How a Zeeman field on C3 polarizes the rest of 1,2,4-triazine

1,2,4-Triazine, C₃H₃N₃, is the planar ring N–N–CH–N–CH–CH, numbered 1 to 6 in that order. The ring atoms lie on a circle in the yz plane, with z pointing from its centre to N1 and numbers increasing from +z towards +y, and outside bonds are radial. It has N1–N2 = 1.33, N2–C3 = 1.33, C3–N4 = 1.33, N4–C5 = 1.32, C5–C6 = 1.41, C6–N1 = 1.33 and C–H = 1.09 Å. Ĥ is the Coulomb Hamiltonian of 6 π electrons (36 more are frozen) in 6 orbitals: π₁² π₂² π₃² of Hartree–Fock (RHF) in cc-pVDZ, and the 3 virtual π combinations closest to the STO-3G space. Its rounded integrals define a finite-basis problem, not the continuum one. Energies are in Eh, with totals counted from E(RHF) = −278.658 Eh. The Fock levels are π₁ −0.606 (21% on N2), π₂ −0.453 (38% on N4), π₃ −0.399 (33% on C6), π₄ 0.153 (30% on N1), π₅ 0.187 (37% on C3) and π₆ 0.401 (20% on C5). Percentages are uncertified weights of orbitals on atoms and, below, of vectors in excitations i → a of the RHF determinant (only the largest are listed).

ψ is the lowest of 175 ¹A′ states (in Cs), with energy E₀. Let O_b be the π spin S_z on atom b, in Löwdin-orthogonalized projections of the valence STO-3G functions. Adding −εO_a to Ĥ, where a is C3, changes ⟨O_b⟩ by εR_b to first order. Bound R_b, first when b is C6. Bounds are rounded outwards. Widths are taken from the printed bounds; other table entries, intermediate steps and diagnostics use unrounded values.

As an exception, the self-response's ratio to the uncoupled one comes from the printed numbers. Its range is rounded outwards.

R_b = 2⟨f|K⁻¹|g⟩, where K = Ĥ − E₀, and f and g are O_aψ and O_bψ, both triplets. An untimed diagonalization, then verified, supplies ψ and the gap in K ⪰ Δ for each symmetry in which f has a part:
symmetry | states | lowest state | Δ | f consists of | ‖f‖ | ‖g‖ | ⟨f, g⟩
³A′ | 189 | 42% π₂ → π₄ | 0.184 | 35% π₃ → π₅ and 22% π₁ → π₅ | 0.3996 | 0.4006 | −0.0291

For any x and y, with residuals r = f − Kx and s = g − Ky, J = ⟨f, y⟩ + ⟨x, s⟩ is off by ⟨r|K⁻¹|s⟩. As ‖2K⁻¹ − 1/Δ‖ ≤ 1/Δ, R_b lies in 2J + (⟨r, s⟩ ± ‖r‖‖s‖)/Δ (Barnsley–Robinson). With x = y = 0 this is (−0.02913 ± 0.3996×0.4006)/0.184 ≈ [−1.03, 0.72]. Taking x = f/ω, with f's mean excitation energy ω = 0.295, and y likewise, gives −0.4053 + (−0.009161 ± 0.1784×0.1775)/0.184 ≈ [−0.63, −0.28]. Later rows make J stationary in larger spaces: the span of O_cψ over all atoms c, or excitations of the determinant. Widths are relative to the uncertified R_b = −0.482.
x and y | dimension | ms | 2J | centre shift | ± | R_b | relative width | R_a
x = y = 0 | 0 | 0.3 | 0 | −0.158 | 0.87 | [−1.03, 0.72] | 363% | [0.00, 1.74]
x ∝ f, y ∝ g | 1 | 0.4 | −0.405 | −0.05 | 0.172 | [−0.63, −0.28] | 73% | [1.08, 1.43]
span of all O_cψ | 5 | 0.5 | −0.404 | −0.117 | 0.169 | [−0.69, −0.35] | 71% | [1.13, 1.47]
singles | 9 | 0.6 | −0.316 | −0.355 | 0.8 | [−1.48, 0.13] | 334% | [0.83, 2.42]
up to doubles | 54 | 0.5 | −0.324 | −0.343 | 0.731 | [−1.40, 0.07] | 305% | [0.93, 2.38]
up to triples | 135 | 0.7 | −0.476 | −0.032 | 0.084 | [−0.60, −0.42] | 37% | [1.22, 1.39]
up to quadruples | 180 | 0.9 | −0.4768 | −0.0296 | 0.0438 | [−0.551, −0.462] | 18% | [1.231, 1.316]

The 5 vectors made from the correlated ψ give an interval 4.3 times narrower than the 54 excitations of the determinant.

For all atoms, beside the uncertified sum over uncoupled RHF orbitals:
b | bonds from C3 | ⟨f, g⟩ | uncoupled | x ∝ f, y ∝ g | span of all O_cψ | up to quadruples | first of all the trial spaces to fix the sign
C3 | 0 | 0.1597 | 0.347 | [1.08, 1.43] | [1.13, 1.47] | [1.231, 1.316] | x ∝ f, y ∝ g
N2 | 1 | −0.0946 | −0.164 | [−1.03, −0.65] | [−1.07, −0.70] | [−0.915, −0.827] | x ∝ f, y ∝ g
N4 | 1 | −0.0721 | −0.118 | [−0.78, −0.42] | [−0.81, −0.47] | [−0.665, −0.580] | x ∝ f, y ∝ g
N1 | 2 | 0.0179 | 0.004 | [0.13, 0.49] | [0.19, 0.55] | [0.315, 0.401] | x ∝ f, y ∝ g
C5 | 2 | 0.0182 | 0.006 | [0.14, 0.50] | [0.20, 0.56] | [0.325, 0.413] | x ∝ f, y ∝ g
C6 | 3 | −0.0291 | −0.075 | [−0.63, −0.28] | [−0.69, −0.35] | [−0.551, −0.462] | x ∝ f, y ∝ g

The signs provably alternate with the number of bonds. By the best bounds on R_a, the self-response is 3.54 to 3.80 times the uncoupled one.